3 to 13 fermions held together by a Yukawa potential in two dimensions

N identical fermions move in the two-dimensional continuum at zero total momentum, with H = Σpᵢ²/2m + Σv(rᵢⱼ) over all pairs and v(r) = −exp(−0.2r)/r. Units are ħ = m = 1. All have the same spin. Bound the bottom E of the spectrum for N = 3, 6, 10 and 13.

Bounds are rounded outwards (lower ones down, upper ones up), with each boson energy in the summary rounded up. Gaps come from the printed numbers.

Pairs. At zero total momentum H is the sum over pairs of ap² + v with a = 2/N (Hall–Post), so an even pair is above that operator's lowest even level, and an odd pair above its lowest odd one (0 if there is none). Here every pair is odd.
Stars. H is also half the sum, over each choice of a central particle, of the others moving independently around it in ap² + v with a = 1/(N − 1) (Lévy-Leblond). They must fill its levels by Pauli's rule. Let Fₙ be the sum of the lowest n states; labels such as 1p count the levels within a partial wave. A spin state with n particles then contributes [(N − n)Fₙ + nFₙ₋₁]/2.
Upper bounds come from determinants of oscillator orbitals, the lowest being exp(−r²/2s), filled in the order x, y, xx, xy, …. With Q quanta, their internal kinetic energy is (Q + (N − 1))/2s, and their potential energy is a sum of Talmi integrals Iₖ, the means of v in the densities r²ᵏ exp(−r²/2s).

N = 3. At a = 2/3 the even and odd levels are at least −1.313 and −0.031. So E ≥ 3 × (−0.031) ≥ −0.093. At a = 1/2 the lowest states are at or above −1.810 (1s) and −0.079 (2s), so E ≥ 1.5 F₂ = 1.5 × (−1.889) ≥ −2.834. The determinant has Q = 2 and ⟨H⟩ = 2/s + 3I₁. At s = 7.45, I₀, I₁, … ≈ −0.3119, −0.1024, so ⟨H⟩ ≈ 0.2685 − 0.3072 and E ≤ −0.038.

N = 6. At a = 1/3 the even and odd levels are at least −2.807 and −0.169. So E ≥ 15 × (−0.169) ≥ −2.54. At a = 1/5 the lowest states are at or above −4.804 (1s), −0.381 (2s), −0.378 (1p ×2) and −0.061 (3s), so E ≥ 3 F₅ = 3 × (−6.002) ≥ −18.01. The determinant has Q = 8 and ⟨H⟩ = 6.5/s + 15I₁ − 9I₂ + 9I₃. At s = 2.93, I₀, I₁, … ≈ −0.5684, −0.2175, −0.1362, −0.09814, so ⟨H⟩ ≈ 2.22 − 2.92 and E ≤ −0.70.

N = 10. At a = 1/5 the even and odd levels are at least −4.804 and −0.378. So E ≥ 45 × (−0.378) ≥ −17.1. At a = 1/9 the lowest states are at or above −8.803 (1s), −0.815 (2s), −0.813 (1p ×2), −0.197 (3s), −0.196 (2p ×2) and −0.191 (1d ×2), so E ≥ 5 F₉ = 5 × (−12.215) ≥ −61.1. The determinant has Q = 20 and ⟨H⟩ = 14.5/s + 45I₁ − 55I₂ + 85I₃ − 60I₄ + 30I₅. At s = 1.74, I₀, I₁, … ≈ −0.77908, −0.31665, −0.20655, −0.15390, −0.12233, −0.10109, so ⟨H⟩ ≈ 8.33 − 11.66 and E ≤ −3.3.

N = 13. At a = 2/13 the even and odd levels are at least −6.304 and −0.540. So E ≥ 78 × (−0.540) ≥ −42.2. At a = 1/12 the lowest states are at or above −11.802 (1s), −1.145 (2s), −1.143 (1p ×2), −0.309 (3s), −0.308 (2p ×2), −0.304 (1d ×2), −0.097 (4s) and −0.095 (3p ×2), so E ≥ 6.5 F₁₂ = 6.5 × (−17.053) ≥ −110.9. The determinant has Q = 32 and ⟨H⟩ = 22/s + ⟨V⟩. At s = 1.43, ⟨H⟩ ≈ 15.4 − 21.9 and E ≤ −6.5.

Summary. The first bound puts every pair in the even level. The gap is between the best lower bound and the upper one, relative to the size of the lower bound.
N | no Pauli rule | parity | stars | upper bound | gap
3 | −3.939 | −0.093 | −2.834 | −0.038 | 59% (parity)
6 | −42.11 | −2.54 | −18.01 | −0.70 | 72% (parity)
10 | −216.2 | −17.1 | −61.1 | −3.3 | 81% (parity)
13 | −491.8 | −42.2 | −110.9 | −6.5 | 85% (parity)
Subtracting the energy of a Gaussian state of as many bosons proves that antisymmetry costs at least −0.093 + 2.972 = 2.879 for N = 3, −2.54 + 32.44 = 29.90 for N = 6, −17.1 + 167.8 = 150.7 for N = 10 and −42.2 + 382.8 = 340.6 for N = 13.